Bounding an observable with 2-RDM conditions: 5 electrons in 6 orbitals of KGe at 3.75 Å

KGe, with its nuclei 3.75 Å apart along z. We keep 5 electrons in 6 localized ROHF/def2-SVP orbitals of the quartet, and freeze the other 46. Filled in the mean field: 1 = s(Ge). Half filled: 2 = σ(K–Ge), 3 = px(Ge), 4 = py(Ge). Empty: 5 = px(K), 6 = σ*(K–Ge).

H = Σ h_pq E_pq + ½ Σ (pq|rs)(E_pq E_rs − δ_qr E_ps), where E_pq = a_p†a_q + b_p†b_q, and a and b annihilate up and down electrons. Our bounds are for this finite model, defined by these rounded integrals, with h_pq = h_qp, (pq|rs) = (qp|rs) = (rs|pq) and all others zero. All energies are in millihartree.
h11 = −1712, h22 = −1241, h33 = −1303, h44 = −1303, h55 = −589, h66 = −887, h12 = 33, h16 = 138, h26 = 202, h35 = 116
(11|11) = 389, (11|22) = 304, (11|33) = 332, (11|44) = 332, (11|55) = 134, (11|66) = 225, (22|22) = 278, (22|33) = 264, (22|44) = 264, (22|55) = 141, (22|66) = 211, (33|33) = 319, (33|44) = 283, (33|55) = 133, (33|66) = 203, (44|44) = 319, (44|55) = 128, (44|66) = 203, (55|55) = 181, (55|66) = 156, (66|66) = 195
(12|12) = 61, (13|13) = 69, (14|14) = 69, (15|15) = 4, (16|16) = 27, (23|23) = 17, (24|24) = 17, (25|25) = 8, (26|26) = 39, (34|34) = 18, (35|35) = 10, (36|36) = 8, (45|45) = 1, (46|46) = 8, (56|56) = 24
(11|12) = −11, (11|16) = −46, (11|26) = −69, (11|35) = −40, (22|12) = −4, (22|16) = −22, (22|26) = −44, (22|35) = −22, (33|12) = −9, (33|16) = −31, (33|26) = −50, (33|35) = −35, (44|12) = −9, (44|16) = −31, (44|26) = −50, (44|35) = −30, (55|12) = 15, (55|16) = −5, (55|26) = 19, (55|35) = 8, (66|12) = 19, (66|16) = −21, (66|26) = −10, (66|35) = −7
(12|16) = −26, (12|26) = 17, (12|35) = 9, (13|15) = −14, (13|23) = −2, (13|25) = 9, (13|36) = −2, (13|56) = 11, (14|24) = −2, (14|46) = −2, (15|23) = 3, (15|36) = 2, (15|56) = 1, (16|26) = 11, (16|35) = 6, (23|25) = 1, (23|36) = −4, (23|56) = 7, (24|46) = −4, (25|36) = 5, (25|56) = 12, (26|35) = 16, (34|45) = −3, (36|56) = 5

We want two-sided bounds on A = E62, the one-electron density matrix element between σ(K–Ge) and σ*(K–Ge), in the lowest quartet. Which conditions matter for it? The variational 2-RDM (two-electron reduced density matrix) lower bound, or bootstrap, is a semidefinite program. Its unknowns are the one- and two-body moments (expectation values), and it minimizes ⟨H⟩ under conditions that the true state meets. The moments that it finds, the minimizer, need not be those of any state. They can be taken real, and averaged over spin rotations and the changes of orbitals' signs that leave H unchanged. For an open shell, averaging over rotations makes the program smaller but the bound weaker. We start with the sum rules ⟨N⟩ = 5, ⟨E_pq N⟩ = 5⟨E_pq⟩ and ⟨S²⟩ = 15/4, and with ⟨O†O⟩ ≥ 0 for every O that removes two electrons (the P condition), adds two (Q) or moves one (G). To bound A, we minimize ⟨A⟩ or ⟨−A⟩ instead, with the ceiling ⟨H⟩ ≤ −4390.43, which is just above the energy of CI in the configurations 211100, 201101, 111101, 200111, 021101, 011102, 210110, 102110, 101102, 120110, 012110 and 110111. We build several such CI states with the help of the exact eigenvector, and pick one with a small error. At each step we try further conditions, going on to larger ones, up to a limit, if none gains much. We shortlist them by their results, and from that list keep the cheapest that narrows the range at least half as much as the best. Tables also give the gain in the energy bound.

For orbital 1, say, α1 = a1†a1, β1 = b1†b1, α1′ = 1 − α1, n1 = E11, m1 = 2 − n1, q1 = n1 − 1, S1 is its spin, and z1 and s1 project on zero and single occupation. A configuration lists the number of electrons in each orbital. We compare with a trial state, here the lowest quartet eigenvector, at −4390.509. Its main configurations, with their weights rounded down, are 211100 98.7%, 201101 0.28%, 111101 0.22%, 200111 0.17%, 021101 0.14%, 011102 0.12%. Numbers are computed in floating point unless they are called proved. Proved bounds are rounded outwards. Unproved energies and gains can be off by 1 in their last digit, as we round them so that they add up. Working uses the printed numbers, an expectation value given without working uses the unrounded moments, and a 0 may be a small number rounded.

The trial state has ⟨A⟩ = 0.0511. Adding λA to H, made Hermitian, would change its energy by λ⟨A⟩ − ½χλ² to second order, with χ = 4.12 per hartree. So actual states with a small extra energy g can shift ⟨A⟩ by about √(2χg). P, Q and G bound the energy by −4393.297, which is g = 2.867 below the ceiling, and that suggests a range of ±0.1537. Diagonalizing H + λA for all λ shows that actual quartet states within that g shift it by −0.1542 and +0.1494 at most.

Step 1. The range is −0.0877 to 0.2096, a width of 0.2973. We always look at the end that is further from the trial state's value. Here that is the upper end, the minimizer of ⟨−A⟩. We show a few of the moments, rounded, in units of 10⁻⁴. We mostly pick ones that differ a lot from the trial state's, or that A or a test below depends on.
moment | meaning | trial state | minimizer
n6 | electrons in σ*(K–Ge) | 121 | 670
q2 | excess electrons in σ(K–Ge) | −37 | −413
s2 | σ(K–Ge) singly occupied | 9925 | 9484
z1 | s(Ge) empty | 32 | 112
S1·S4 | spin correlation of s(Ge) and py(Ge) | 9 | 60
E62 | an electron from σ(K–Ge) to σ*(K–Ge) | 511 | 2096
E21E61 | electrons from s(Ge) to σ(K–Ge) and from s(Ge) to σ*(K–Ge) | 403 | 853
Against the trial state, the minimizer changes the terms of H that move no electrons by +11.67. Among the others, it saves most on moving two electrons from s(Ge) to σ(K–Ge) and σ*(K–Ge) (−2.34), then a pair from s(Ge) to σ(K–Ge) (−1.66), then an electron from σ(K–Ge) to σ*(K–Ge) (−1.48).

In the first two steps we search separately for broken equations ⟨[H, E_pq]⟩ = 0, and may reserve a numbered test for one of them, even if other kinds of test promise more. To find the other numbered tests, we scan thousands of simple inequalities at the minimizer, and pick a few that it breaks, favouring short ones with a large estimated gain.

(1) An eigenstate's energy doesn't change to first order when σ*(K–Ge) is rotated into σ(K–Ge), so ⟨[H, E26]⟩ = 0. We write out the commutator's largest terms, with the moments as plain numbers, and add the others last.
⟨[H, E26]⟩ = ⟨50 − 44 s2 − 119 E62 − 26 E61² + 34 E21E61 − 34 E21E62 + 11 E62m2 + …⟩ = 50 − 44(0.9484) − 119(0.2096) − 26(−0.1185) + 34(0.0853) − 34(−0.0785) + 11(0.2085) + (−12.74) ≈ −18.47, which is impossible.

(2) The spin of py(Ge) can couple to s(Ge) only while that holds one electron, and S1·S4 is −¾ in a singlet and ¼ in a triplet. So S1·S4 ≤ ¼ s1.
⟨¼ s1 − S1·S4⟩ = ¼(20) − 60 = −55, which is impossible. The trial state gives 0.5.

(3) W = S1·S2 − 3 S1·S4 vanishes unless s(Ge) has an unpaired electron. If only orbital 2 has one too, W ≥ −¾, and if only 4 has, W ≥ −¾. If both have, W is −½ in the quartet and ½ ± ½√13 in the doublets. So, rounding down, W ≥ −(11/8) s1.
⟨(11/8) s1 + S1·S2 − 3 S1·S4⟩ = (11/8)(20) + (−11) − 3(60) = −163.5, which is impossible. The trial state gives 16.5.

Erdahl's T1 condition is ⟨O†O + OO†⟩ ≥ 0 for any sum O of products of three annihilators. The three-body terms cancel. T2 is like T1, but for products of a creator followed by two annihilators. T2′ extends T2 by letting each of its two squares add its own single annihilators, on any of the same orbitals, to O. Braces limit O to some orbitals. Three sets in braces give the orbitals for each of O's three factors. We can ask that a few orbitals have a positive reduced density matrix, with only the electron numbers and spins that the other orbitals can complete. Its higher moments are new unknowns, shared with any other condition on those orbitals. The Brillouin conditions are ⟨[H, E_pq]⟩ = 0, which holds in any eigenstate.
A condition's cost is its number of Lagrange multipliers: one for an equation or inequality, and r(r + 1)/2 for each spin block with r rows, which makes 2034 for P, Q and G.
To search for good orbitals for a type of condition, we estimate the gains of many choices for the end that we look at, solve with up to three of the most promising, and list the best for that end. Other candidates may just take the orbitals of a numbered test. In all we solve with 15 conditions, and list 8.
condition | cost | energy gain | least ⟨A⟩ | greatest ⟨A⟩ | width
(1) alone | 1 | 0.000 | 0.0003 | 0.1240 | 0.1237
density matrix of {1,4} | 14 | 0.610 | −0.0754 | 0.1900 | 0.2654
Brillouin conditions | 15 | 0.000 | 0.0126 | 0.1134 | 0.1008
density matrix of {1,2,4} | 76 | 0.835 | −0.0720 | 0.1810 | 0.2530
T2′ on {1,4} | 81 | 0.558 | −0.0766 | 0.1921 | 0.2687
T2 on {1,2,6}†{4}{1,2} | 99 | 0.766 | −0.0714 | 0.1849 | 0.2563
(3) for every choice of orbitals | 120 | 0.754 | −0.0727 | 0.1870 | 0.2597
T1 on {1,2,4,6} | 220 | 0.750 | −0.0726 | 0.1832 | 0.2558
The Brillouin conditions close 0% of the energy gap, but 66% of the range. We keep (1) alone.

Step 2. We look at the upper end, the minimizer of ⟨−A⟩.
moment | meaning | trial state | minimizer
n6 | electrons in σ*(K–Ge) | 121 | 495
z1 | s(Ge) empty | 32 | 167
E21 | an electron from s(Ge) to σ(K–Ge) | 15 | −444
E62 | an electron from σ(K–Ge) to σ*(K–Ge) | 511 | 1240
E61² | a pair from s(Ge) to σ*(K–Ge) | −703 | −1818

(4) An eigenstate's energy doesn't change to first order when s(Ge) is rotated into σ(K–Ge), so ⟨[H, E21]⟩ = 0.
⟨[H, E21]⟩ = ⟨372 E21 + 6 + 51 E21E62 − 148 E21n2 − 4 s2 + 31 E62 + 41 E21E61 + …⟩ = 372(−0.0444) + 6 + 51(−0.1121) − 148(−0.0304) − 4(0.9705) + 31(0.124) + 41(0.0862) + (−4.76) ≈ −13, which is impossible.

(5) X = β1′ + β4 − α1′ takes integer values, so X(X − 1) ≥ 0.
⟨½X(X − 1)⟩ = ⟨α1′ − α1′β1′ − α1′β4 + β1′β4⟩ = 191 − 167 − 128 + 65 = −39, which is impossible. The trial state gives 13.3.

The stability condition is ⟨[O†, [H, O]]⟩ ≥ 0 for every combination O of the E_pq, which keeps N and S and so can't lower the energy.
We solve with 11 conditions, and list 8.
condition | cost | energy gain | least ⟨A⟩ | greatest ⟨A⟩ | width
(4) alone | 1 | 0.000 | 0.0071 | 0.1168 | 0.1097
T2 on {1}†{4}{1,2} | 13 | 0.576 | 0.0038 | 0.1129 | 0.1091
density matrix of {1,4} | 14 | 0.610 | 0.0043 | 0.1118 | 0.1075
Brillouin conditions | 15 | 0.000 | 0.0126 | 0.1134 | 0.1008
(5) for every choice of orbitals | 30 | 0.407 | 0.0007 | 0.1194 | 0.1187
T1 on {1,2,4,6} | 220 | 0.750 | 0.0052 | 0.1054 | 0.1002
density matrix of {1,2,4,6} | 372 | 1.579 | 0.0162 | 0.0912 | 0.0750
stability condition | 666 | 0.000 | 0.0003 | 0.1240 | 0.1237
We keep the density matrix of {1,2,4,6}.

Step 3. We look at the upper end, the minimizer of ⟨−A⟩.
moment | meaning | trial state | minimizer
n6 | electrons in σ*(K–Ge) | 121 | 273
z1 | s(Ge) empty | 32 | 83
S1·S3 | spin correlation of s(Ge) and px(Ge) | 7 | 37
E62 | an electron from σ(K–Ge) to σ*(K–Ge) | 511 | 912
E61² | a pair from s(Ge) to σ*(K–Ge) | −703 | −1299

(6) The spin of px(Ge) can couple to s(Ge) only while that holds one electron. So S1·S3 ≤ ¼ s1.
⟨¼ s1 − S1·S3⟩ = ¼(63) − 37 = −21.25, which is impossible. The trial state gives 3.

(7) While s(Ge) holds one electron, the other orbitals have spin 1 or 2, to make 3/2 in all. Then S1·S = ½(S² + S1² − (S − S1)²) is 5/4 or −¾. So S1·S ≤ (5/4) s1.
⟨S1·S⟩ = ⟨¾ s1 + S1·S2 + S1·S3 + S1·S4 + S1·S5 + S1·S6⟩ = ¾(63) + (−18) + 37 + 15 + 8 + 9 ≈ 98
⟨(5/4) s1 − S1·S⟩ = (5/4)(63) − 98 = −19.25, which is impossible. The trial state gives 5.9.

A triangle inequality says that the probabilities of an occupation pattern on three spin orbitals and of its opposite have a nonnegative sum.
We solve with 16 conditions, and list 9.
condition | cost | energy gain | least ⟨A⟩ | greatest ⟨A⟩ | width
(7) for every choice of orbitals | 6 | 0.079 | 0.0169 | 0.0896 | 0.0727
Brillouin conditions | 15 | 0.000 | 0.0267 | 0.0812 | 0.0545
(6) for every choice of orbitals | 30 | 0.096 | 0.0170 | 0.0895 | 0.0725
density matrix of {1,2,3,5} | 372 | 0.891 | 0.0299 | 0.0724 | 0.0425
all triangle inequalities | 440 | 0.000 | 0.0162 | 0.0912 | 0.0750
T2′ on {1,2,3} | 606 | 0.137 | 0.0173 | 0.0887 | 0.0714
stability condition | 666 | 0.000 | 0.0162 | 0.0912 | 0.0750
T2′ on {1,2,3,5}†{1}{1,2,3,6} | 819 | 0.215 | 0.0172 | 0.0862 | 0.0690
T1 on {1,2,3,5,6} | 875 | 0.652 | 0.0251 | 0.0776 | 0.0525
We keep the Brillouin conditions.

Step 4. We look at the upper end, the minimizer of ⟨−A⟩.
moment | meaning | trial state | minimizer
n6 | electrons in σ*(K–Ge) | 121 | 290
z1 | s(Ge) empty | 32 | 98
S1·S3 | spin correlation of s(Ge) and px(Ge) | 7 | 39
E62 | an electron from σ(K–Ge) to σ*(K–Ge) | 511 | 812
E61² | a pair from s(Ge) to σ*(K–Ge) | −703 | −1419

(8) Let T = S3 + S5, the spin of px(Ge) and px(K), and R = S − T. They must couple to spin 3/2, so T·S = ½(S² + T² − R²) is 0 if T² = 0, and otherwise has these ranges: T² = ¾, −¾ to 5/4; T² = 2, −3/2 to 5/2. So 1 + 2 T² − 2 T·S ≥ 0.
⟨T·R⟩ = ⟨S1·S3 + S2·S3 + S3·S4 + S3·S6 + S1·S5 + S2·S5 + S4·S5 + S5·S6⟩ = 39 + 2459 + 2494 + 38 + 9 + (−15) + 11 + (−4) = 5031
With T·S = T² + T·R, ⟨1 + 2 T² − 2 T·S⟩ = ⟨1 − 2 T·R⟩ = 10000 − 2(5031) = −62, which is impossible. The trial state gives 2.7.

(9) W = S1·S2 − S1·S3 vanishes unless s(Ge) has an unpaired electron. If only orbital 2 has one too, W ≥ −¾, and if only 3 has, W ≥ −¼. If both have, W is 0 in the quartet and ±½√3 in the doublets. So, rounding down, W ≥ −⅞ s1.
⟨⅞ s1 + S1·S2 − S1·S3⟩ = ⅞(53) + (−19) − 39 ≈ −11.6, which is impossible. The trial state gives 18.

Doublet or quartet limits O to that spin. Three-positivity is ⟨O†O⟩ ≥ 0 for every O with terms of degree one and three, with the three-body moments as new unknowns.
We solve with 13 conditions, and list 9.
condition | cost | energy gain | least ⟨A⟩ | greatest ⟨A⟩ | width
(8) alone | 1 | 0.129 | 0.0272 | 0.0799 | 0.0527
(9) alone | 1 | 0.001 | 0.0267 | 0.0809 | 0.0542
(8) for every choice of orbitals | 15 | 0.133 | 0.0273 | 0.0797 | 0.0524
(9) for every choice of orbitals | 120 | 0.001 | 0.0267 | 0.0809 | 0.0542
quartet T1 | 210 | 0.000 | 0.0267 | 0.0812 | 0.0545
T1 on {1,2,3}{2,5,6}{1,2,3,6} | 616 | 0.546 | 0.0312 | 0.0718 | 0.0406
stability condition | 666 | 0.000 | 0.0267 | 0.0812 | 0.0545
three-positivity on {1,2,3} | 1094 | 0.209 | 0.0282 | 0.0786 | 0.0504
T2 on {1,3,5}†{1,2}{2,3,5,6} | 1266 | 0.531 | 0.0300 | 0.0716 | 0.0416
We keep T1 on {1,2,3}{2,5,6}{1,2,3,6}.

Step 5. We look at the upper end, the minimizer of ⟨−A⟩. The unit is now 10⁻⁵.
moment | meaning | trial state | minimizer
m1 | holes in s(Ge) | 1028 | 1919
n6 | electrons in σ*(K–Ge) | 1211 | 2321
S4·S6 | spin correlation of py(Ge) and σ*(K–Ge) | 205 | 375
E62 | an electron from σ(K–Ge) to σ*(K–Ge) | 5114 | 7176
E61² | a pair from s(Ge) to σ*(K–Ge) | −7034 | −11161

(10) While py(Ge) holds one electron, the other orbitals have spin 1 or 2, to make 3/2 in all. Then S4·S = ½(S² + S4² − (S − S4)²) is 5/4 or −¾. So S4·S ≤ (5/4) s4.
⟨S4·S⟩ = ⟨¾ s4 + S1·S4 + S2·S4 + S3·S4 + S4·S5 + S4·S6⟩ = ¾(99975) + 127 + 24488 + 24906 + 151 + 375 ≈ 125028
⟨(5/4) s4 − S4·S⟩ = (5/4)(99975) − 125028 ≈ −59, which is impossible. The trial state gives 12.1.

We solve with 11 conditions, and list 7.
condition | cost | energy gain | least ⟨A⟩ | greatest ⟨A⟩ | width
(10) alone | 1 | 0.017 | 0.0312 | 0.0714 | 0.0402
quartet T1 | 210 | 0.000 | 0.0312 | 0.0718 | 0.0406
T1 on {1,2,3,4} | 220 | 0.024 | 0.0312 | 0.0715 | 0.0403
stability condition | 666 | 0.000 | 0.0312 | 0.0718 | 0.0406
density matrices of {1,2,3,5} and {1,2,5,6} | 744 | 0.502 | 0.0389 | 0.0625 | 0.0236
T2 on {1,2,3,5,6}†{1,2}{2,3,5} | 1865 | 0.174 | 0.0330 | 0.0691 | 0.0361
all of T1 | 2695 | 0.143 | 0.0333 | 0.0699 | 0.0366
We keep the density matrices of {1,2,3,5} and {1,2,5,6}.

For comparison, we add whole conditions to P, Q and G in place of ours.
condition | cost | energy gap | width | width with the Brillouin conditions too
all of T1 | 2695 | 1.049 | 0.1886 | 0.0513
all of T2′ | 30201 | 0.040 | 0.0626 | 0.0170

For the member of the multiplet with Sz = S, which S₊ annihilates, instead of the average over rotations, P, Q and G alone would cost 5772 and leave an energy gap of 0.002.

For the conditions that we kept, the Lagrange multipliers write A and −A as constants plus terms with nonnegative expectation values (sum-of-squares certificates, too long to print). Rounding them and the trial state, checking in exact arithmetic and rounding the result outwards proves 0.0389 ≤ ⟨A⟩ ≤ 0.0626.